One qubit and two modes with anisotropic and longitudinal coupling

With Pauli matrices X, Y, Z and untruncated oscillators a and b, in units of a's quantum,
H = 0.5Z + a†a + 1.5b†b + [(0.5X + 0.25iY)a† + h.c.] + 0.4Z(b + b†).
Bound the ground energy E from below, by sums of squares and by constraints on the ground state's moments.

Bounds are rounded outwards (lower ones down, upper ones up). Gaps and percentages come from the printed numbers, unless stated otherwise.

H is real and commutes with Z(−1)^(a†a). A Ritz state with up to 6 quanta gives E ≤ −0.83988675, which is S ≈ 0.340 below the uncoupled level at −0.500. Dropping the squares A†A with A = 0.5X + 0.25iY + a and 1.5A†A with A = (4/15)Z + b leaves −503/1200 + 0.75Z, so E ≥ −1.1692, a gap of 0.97 S.

Any other squares A†A may be dropped too, if what remains acts on the qubit alone. Letting A combine a, a†, b, b† and qubit operators of the same symmetry gives −0.8966, closing 83% of that gap. Further terms in A, the best pair first, with the runners-up in brackets:
Za and Za†: −0.8642, 93% closed (in their place, the pair with iYb would reach about −0.8740 and that with iYa −0.8740).
Xb and Xb†: −0.8432, 99% closed (in their place, the pair with iYb would reach about −0.8432 and that with iYa −0.8493).
iYb and iYb†: −0.84050, 99.8% closed (in their place, the pair with Xa would reach about −0.84317 and that with iYa −0.84317).

Pruned and rounded, such a certificate is H = R + Σ Qᵢⱼvᵢ†vⱼ, with Q positive semidefinite and given by its lower triangle:
v = (X, iY, a, a†, Za, Za†, Xb, Xb†),
Q = [0.159; −0.282, 0.613; −0.148, 0.294, 0.389; 0.066, −0.135, −0.087, 0.033; −0.245, 0.444, 0.032, −0.087, 0.544; −0.066, 0.138, 0.087, −0.032, 0.087, 0.034; −0.037, −0.332, −0.016, 0.039, −0.016, −0.054, 1.49; 0.037, −0.068, −0.039, 0.016, −0.054, −0.016, 0, 0.01].
Expanding reproduces H's terms with oscillators, for example:
Xa: −0.148 + 0.066 + 0.444 + 0.138 = 0.5
iYa: 0.245 − 0.066 − 0.294 − 0.135 = −0.25
Zb: 0.332 + 0.068 = 0.4
a†a: 0.389 + 0.033 + 0.544 + 0.034 = 1
b†b: 1.49 + 0.01 = 1.5
b: −0.037 + 0.037 = 0
a²: −0.087 + 0.087 = 0
Za²: 0.087 − 0.087 = 0
Za†a: 2·0.032 − 2·0.032 = 0
Xab: −0.039 + 0.039 = 0
What remains is R = −0.849, so E ≥ −0.849. This short version closes 97% of the first gap.

Allowing every A that is linear in the oscillators is the same as minimizing ⟨H⟩ over moments of degree 2 with all ⟨A†A⟩ ≥ 0, and gives −0.84050. An eigenstate also has ⟨[H, O]⟩ = 0, which that optimum violates. For example, with shares from unrounded bounds:
[H, Xa] = −0.5 + 0.25Z − Xa + iYa − 0.5(Za² − Za†a) + 0.8i(Yab + Yb†a) has the mean 0.0068. Imposed alone, it closes 2.9% of what is left.
[H, iYa] = 0.25 − 0.5Z + Xa − iYa − Za² − Za†a + 0.8(Xab + Xb†a) has the mean 0.0071. Imposed alone, it closes 1.9% of what is left.
[H, Zb] = −0.4 − 1.5Zb + 0.5(Xab − Xa†b) − i(Yab + Ya†b) has the mean 0.0031. Imposed alone, it closes under 1% of what is left.
A ground state has ⟨O†[H, O]⟩ ≥ 0 as well, since O cannot lower its energy. The cases that limit the fourth moments are
O = a²: ⟨Xa†²a + 0.5iYa†²a + 2a†²a²⟩ ≤ 0.
O = ab: ⟨0.4Za†b†a + 0.5Xa†b†b + 0.25iYa†b†b + 2.5a†b†ab⟩ ≤ 0.
O = b²: ⟨0.8Zb†²b + 3b†²b²⟩ ≤ 0.

In the table O runs over the products whose commutator fits the degree, and ⟨Oᵢ†[H, Oⱼ]⟩ is a positive matrix.
constraints | moments | lower bound | gap/S | time
degree 2: squares | 17 | −0.84050 | 0.0018 | 10 ms
and [H, O] | 17 | −0.84034 | 0.0013 | 10 ms
and O†[H, O] | 17 | −0.84034 | 0.0013 | 20 ms
degree 4: squares alone | 75 | −0.84050 | 0.0018 | 50 ms
and O†[H, O] for O = a², ab, b² | 75 | −0.8398895 | 8.1e-6 | 40 ms
and [H, O] | 75 | −0.8398883 | 4.6e-6 | 50 ms
and O†[H, O] | 75 | −0.83988677* | 5.9e-8 | 70 ms
*Proved, but the solver was too inaccurate to tell whether these constraints give more.
Squares of degree 4 alone gain nothing, as their quartic terms cannot cancel. The solver's residuals are bounded with the ground state's ‖aᵏψ‖ ≤ 0.75ᵏ and ‖bᵏψ‖ ≤ (4/15)ᵏ, which follow from taking those powers for O. Maximizing ⟨H⟩ under the last row's constraints gives E ≤ −0.8398866 with no trial state.

With ⟨H⟩ held below the Ritz bound, the sixth row encloses these moments of the equal mixture of ground states:
moment | first row's optimum (uncertified) | proved
⟨Z⟩ | −0.814 | [−0.8154, −0.8153]
⟨Xa⟩ | −0.312 | [−0.3091, −0.3090]
⟨iYa⟩ | 0.260 | [0.2601, 0.2602]
⟨Zb⟩ | −0.211 | [−0.2107, −0.2106]
⟨a²⟩ | 0.091 | [0.0894, 0.0895]
⟨a†a⟩ | 0.101 | [0.0994, 0.0995]
⟨b†b⟩ | 0.051 | [0.0506, 0.0507]